Moment hierarchy for the spin-1/2 Heisenberg model on the frustrated bilayer honeycomb lattice, J = (1, 1, 0.5)

Spins 1/2 sit on the infinite frustrated bilayer honeycomb lattice. Its 2D cell has four sites (A1 to A4), and A4(−1,0) is A4 shifted by (−1,0) cells. Each cell's 14 bonds form three symmetry classes:
class 1, J₁ = 1: A1–A4, A1–A4(−1,0), A1–A4(0,−1), A2–A3, A2–A3(1,0), A2–A3(0,1) (in a layer, making separate nets)
class 2, J₂ = 1: A1–A3, A2–A4 (rungs, making dimers)
class 3, J₃ = 0.5: A1–A2, A1–A2(−1,0), A1–A2(0,−1), A3–A4, A3–A4(−1,0), A3–A4(0,−1) (diagonals between the layers, making separate nets)
H = Σ J Sᵢ·Sⱼ counts each bond once, with ħ = 1. Bound the ground-state energy per site, e.

Bounds and proved ranges are rounded outwards (lower ends down, upper ends up), and a tiny safety margin can shift even round values. Gaps and percentages come from the printed numbers.

Let c₁, c₂, c₃ be the means of ⟨S·S⟩ over each class. Then e = 1.5 c₁ + 0.5 c₂ + 0.75 c₃. Squares give a first bound. Their four-spin terms cancel by S×S = iS, and an unbonded pair is given its extreme S·S.
Let S be A1's spin, and L₁ the sum over A4, A4(−1,0), A4(0,−1), L₂ the spin of A3 and L₃ the sum over A2, A2(−1,0), A2(0,−1). For U = −2.6 S − 0.5 L₁ − 0.41 L₂ − 0.14 L₃ + iS×(L₁ + 0.82 L₂ + 0.28 L₃) and V = 1.3 + S·(L₁ + 0.82 L₂ + 0.28 L₃),
  0 ≤ U†·U + V² = 6.76 + 8.4 S·L₁ + 7.1832 S·L₂ + 2.7552 S·L₃ + L₁² + 1.64 L₁·L₂ + 0.56 L₁·L₃ + 0.6724 L₂² + 0.4592 L₂·L₃ + 0.0784 L₃².
On average S·L₁ = 3c₁, S·L₂ = c₂, S·L₃ = 3c₃, L₁² ≤ 3.75, L₁·L₂ = 3c₃, L₁·L₃ ≤ 1.5 + 3c₂, L₂² = 0.75, L₂·L₃ = 3c₁ and L₃² ≤ 3.75, so 26.5776 c₁ + 8.8632 c₂ + 13.1856 c₃ ≥ −12.1483.
Multiplying by 0.05644 gives e ≥ −0.68566 + R, with the remainder R = −0.00004 c₁ − 0.00024 c₂ + 0.00581 c₃ (rounded away from zero). Since c₁ ≤ 1/4, c₂ ≤ 1/4 and c₃ ≥ −3/4, R ≥ −0.00443. So e ≥ −0.6901.

Any state bounds e from above. These repeat a unit along the given cell vectors, perhaps with commuting or disjoint gates on top, so that interval arithmetic can evaluate them on the infinite lattice.
optimized unit | repeated by | e ≤
four unentangled spins | (1,0) (0,1) | −0.4375 + 10⁻⁶
four spins with 14 commuting gates exp(−iθSᶻSᶻ), one a bond, in local axes | (1,0) (0,1) | −0.5663
one 12-site cluster | (1,1) (1,−2) | −0.5363
one 12-site cluster joined by three 4-site gates | (1,1) (1,−2) | −0.5803

The matrix ⟨P†Q⟩ over any list of operators is positive semidefinite in every state. A ground state averaged over symmetries keeps its energy, so entries can be equated under translations and 24 point operations, and many vanish or coincide by spin symmetries and time reversal. Optimizing over the remaining entries, or moments, is a semidefinite program, whose dual certificate is verified in interval arithmetic. The list is centred on A1, with 1 included, and reach is the sum of an operator's sites' distances from the centre, in bonds. For example, with A1, A4, A3 as sites 0 to 2, the matrix's real part, summed over components, includes
P \ Q | S₀ | S₁ | S₂ | iS₀×S₁ | iS₀×S₂
S₀ | 3/4 | c₁ | c₂ | −c₁ | −c₂
S₁ | c₁ | 3/4 | c₃ | c₁ | 0
S₂ | c₂ | c₃ | 3/4 | 0 | c₂
iS₀×S₁ | −c₁ | c₁ | 0 | 3/8 − (1/2)c₁ | (1/2)c₃
iS₀×S₂ | −c₂ | 0 | c₂ | (1/2)c₃ | 3/8 − (1/2)c₂

rung | operators added (how many) | moments | e ≥ | relative gap to −0.5803 | uncertified c₁, c₂, c₃ | seconds
1 | Sᵢ to reach 1 (8) | 5 | −1.3126 | 126% | −0.75, 0.75, −0.75 | <0.1
2 | Sᵢ to reach 4 (62) | 37 | −1.3126 | 126% | −0.75, 0.75, −0.75 | <0.1
3 | Sᵢ·Sⱼ on bonds to reach 8 (175) | 267 | −0.8220 | 42% | −0.50, 0.16, −0.21 | 0.5
4 | Sᵢ×Sⱼ on bonds to reach 6 (103) | 513 | −0.6248 | 7.7% | −0.38, 0.16, −0.19 | 1
5 | rank-2 SᵢSⱼ on bonds to reach 6 (103) | 513 | −0.6248 | 7.7% | −0.38, 0.16, −0.19 | 1
6 | products of spins two steps apart to reach 3 (108) | 1035 | −0.6164 | 6.2% | −0.37, 0.16, −0.18 | 3
7 | three-spin products to reach 2 (84) | 1291 | −0.6108 | 5.3% | −0.37, 0.18, −0.20 | 3
8 | Sᵢ to reach 6 (128); Sᵢ·Sⱼ on bonds to reach 12 (388); Sᵢ×Sⱼ on bonds to reach 8 (175); rank-2 SᵢSⱼ on bonds to reach 12 (388); three-spin products to reach 3 (240) | 4312 | −0.6043 | 4.1% | −0.37, 0.18, −0.20 | 76
Rank 2 is the symmetric traceless part of the tensor product, and pairs two steps apart get all three products. Three-spin products live on connected triples, as Sᵢ(Sⱼ·Sₖ) and Sᵢ·(Sⱼ×Sₖ). The levels of a three-arm star require 3c₁ ≥ −1.25, but rungs 1, 2 and 3 have −2.25, −2.25 and −1.50. Rung 4 has −1.14.

Starting from rung 7's −0.6108, each group of operators is either dropped or extended by one shell, and the extensions' gains were used to choose rung 8:
operators | e ≥ if dropped | next reach (how many) | moments | e ≥ if extended
Sᵢ | −0.6221 | 5 (92) | 1537 | −0.6092
Sᵢ·Sⱼ on bonds | −0.6110 | 9 (259) | 1494 | −0.6108
Sᵢ×Sⱼ on bonds | −0.6206 | 7 (163) | 1617 | −0.6083
rank-2 SᵢSⱼ on bonds | −0.6108 | 7 (163) | 1617 | −0.6108
products of spins two steps apart | −0.6135 | 4 (324) | 2065 | −0.6099
three-spin products | −0.6164 | 3 (240) | 1687 | −0.6085
Dropping Sᵢ costs most, 0.0113 or 37% of that rung's gap. Of the extensions that were run, that of Sᵢ×Sⱼ on bonds gains most, 0.0025 or 8.2% of that rung's gap. Adding Sᵢ·Sⱼ on bonds gained 0.4906 at first, but only 0.0002 of that is lost by dropping them now.

Rung 8 raises the −0.6901 worked out above to −0.6043, with a separate certificate that isn't printed. So −0.6043 ≤ e ≤ −0.5803, which is 0.1428 to 0.1668 below the unentangled state's −0.4375. Diagonalizing 20 sites with periods (2,−3) (1,1) gives an uncertified −0.6226, which the lower bound rules out for the infinite lattice. Minimizing and maximizing a mean under rung 7 and e ≤ −0.5803 bounds it too.
symmetry-averaged mean | rung 8, uncertified | best trial state | proved range
c₁ | −0.365 | −0.348 | −0.385 to −0.311
c₂ | 0.181 | 0.207 | ≥ −0.162 (valid, but the solve stopped short)
c₃ | −0.196 | −0.215 | −0.314 to 0.052
S·S on A1–A1(1,0) (2 steps) | 0.197 | not run | 0.113 to 0.240
S·S on A1–A3(1,0) (2 steps) | 0.168 | not run | −0.030 to 0.235
S·S on A1–A4(1,−1) (3 steps) | −0.190 | not run | −0.305 to −0.030
S·S on A1–A2(1,−1) (3 steps) | −0.164 | not run | not run
S·S on A1–A1(1,1) (4 steps) | 0.169 | not run | not run

At other values of the spin S, rung 7 and a state with commuting gates, its repeating unit and angles chosen afresh for each row, give these bounds, beside the rung's uncertified means, all divided by S²:
S | e/S² ≥ | e/S² ≤ | relative gap | c₁ | c₂ | c₃ | S·S on A1–A1(1,0)
1 | −2.0711 | −1.9908 | 4.0% | −1.22 | 0.90 | −0.93 | 0.90
3/2 | −1.9575 | −1.9069 | 2.7% | −1.14 | 0.94 | −0.96 | 0.93
2 | −1.9032 | −1.8664 | 2.0% | −1.10 | 0.96 | −0.97 | 0.95
5/2 | −1.8715 | −1.8425 | 1.6% | −1.08 | 0.97 | −0.98 | 0.96
3 | −1.8506 | −1.8267 | 1.3% | −1.07 | 0.97 | −0.99 | 0.97